Bounds on the magnetization curve of the spin-3/2 Heisenberg antiferromagnet on the triangular lattice

Spins 3/2 sit on the infinite triangular lattice. Its 2D cell has one site (A), and A(1,0) is A shifted by (1,0) cells. Each cell's three bonds are equivalent, with J = 1: A–A(1,0), A–A(0,1), A–A(1,−1).
H = Σ J Sᵢ·Sⱼ − h Σ Sᶻᵢ counts each bond once, with ħ = 1. Bound the ground-state energy per site e at every h ≥ 0, and the field h* at which all spins become polarized.

Decimal bounds and ranges are rounded outwards (lower ends down, upper ends up). Gaps come from the rounded bounds.

Let c be the mean of ⟨S·S⟩ over the bonds, and m that of ⟨Sᶻ⟩. Then e = 3c − hm. A piece with total spin T has Tᶻ ≤ T, so any rising line under its levels, plotted against T, is an operator inequality in Tᶻ. Averaged over the piece's symmetry copies, it holds for these means in any state. S₁, S₂, … are a piece's spins as listed, and a sum of spins shares its letter with its quantum number.

The bond A–A(1,0) has levels −15/4, −11/4, −3/4, 9/4 at T = 0, 1, 2, 3, so c ≥ max[−15/4, 2m − 15/4, 4m − 19/4, 6m − 27/4].
(a) On the triangle {A, A(1,0), A(0,1)}, T = S₁+S₂+S₃ gives S₁·S₂ + S₁·S₃ + S₂·S₃ = (1/2)T(T+1) − 45/8. Its lowest level for each T is −21/4, −15/4, −5/4, 9/4, 27/4 at T = 1/2, 3/2, 5/2, 7/2, 9/2, and Tᶻ averages to 3m. So
  3c ≥ max[−21/4, (9/2)m − 6, (15/2)m − 15/2, (21/2)m − 10, (27/2)m − 27/2].

Minimizing e under these, with c ≤ 9/4 and |m| ≤ 3/2, gives a broken line:
h | optimal c | optimal m | e ≥
0 to 9/2 | −7/4 | 1/6 | −21/4 − (1/6)h
9/2 to 15/2 | −5/4 | 1/2 | −15/4 − (1/2)h
15/2 to 21/2 | −5/12 | 5/6 | −5/4 − (5/6)h
21/2 to 27/2 | 3/4 | 7/6 | 9/4 − (7/6)h
above 27/2 | 9/4 | 3/2 | 27/4 − (3/2)h
As e is concave in h, and its slope is at least −3/2, only the corners need proof, each by a positive combination of the inequalities:
  h = 0: e = 3c ≥ −21/4
  h = 9/2: e = (3/2)(2c − 3m) ≥ −6
  h = 15/2: e = (3/2)(2c − 5m) ≥ −15/2
  h = 21/2: e = (3/2)(2c − 7m) ≥ −10
  h = 27/2: e = (3/2)(2c − 9m) ≥ −27/2

Trial states give upper bounds. In the cone state the spins have an azimuth advancing by 120° and 240° per cell along the axes, and one polar angle θ. So e ≤ −(27/8) sin²θ + (27/4) cos²θ − (3/2)h cos θ, which is least at cos θ = (2/27)h, up to 1.
State 1 has all spins up: c = 9/4 and m = 3/2, so e ≤ 27/4 − (3/2)h.

The pieces are added one at a time below. Gaps are relative to 3.375, the size of the trial energy at h = 0. The last column is what the inequalities allow once e is at most the trial energy, before that is rounded.
h | e ≥ from bonds | with (a) | e ≤ | gap | m over its saturated value
0 | −11.250 | −5.250 | −3.375 (cone) | 56% | ≤ 0.37
2 | −11.250 | −5.584 | −3.597 (cone) | 59% | ≤ 0.48
4 | −11.250 | −5.917 | −4.263 (cone) | 49% | ≤ 0.59
6 | −11.250 | −6.750 | −5.375 (cone) | 41% | 0.01 to 0.69
8 | −12.250 | −7.917 | −6.930 (cone) | 29% | 0.17 to 0.80
10 | −13.250 | −9.584 | −8.930 (cone) | 19% | 0.38 to 0.88
12 | −14.250 | −11.750 | −11.375 (cone) | 11% | 0.61 to 0.95

Above h = 27/2 the lower bound equals the polarized state's energy, so h* ≤ 27/2 = 13.5. The cone is lower than that state up to h = 27/2. So h* = 27/2 exactly.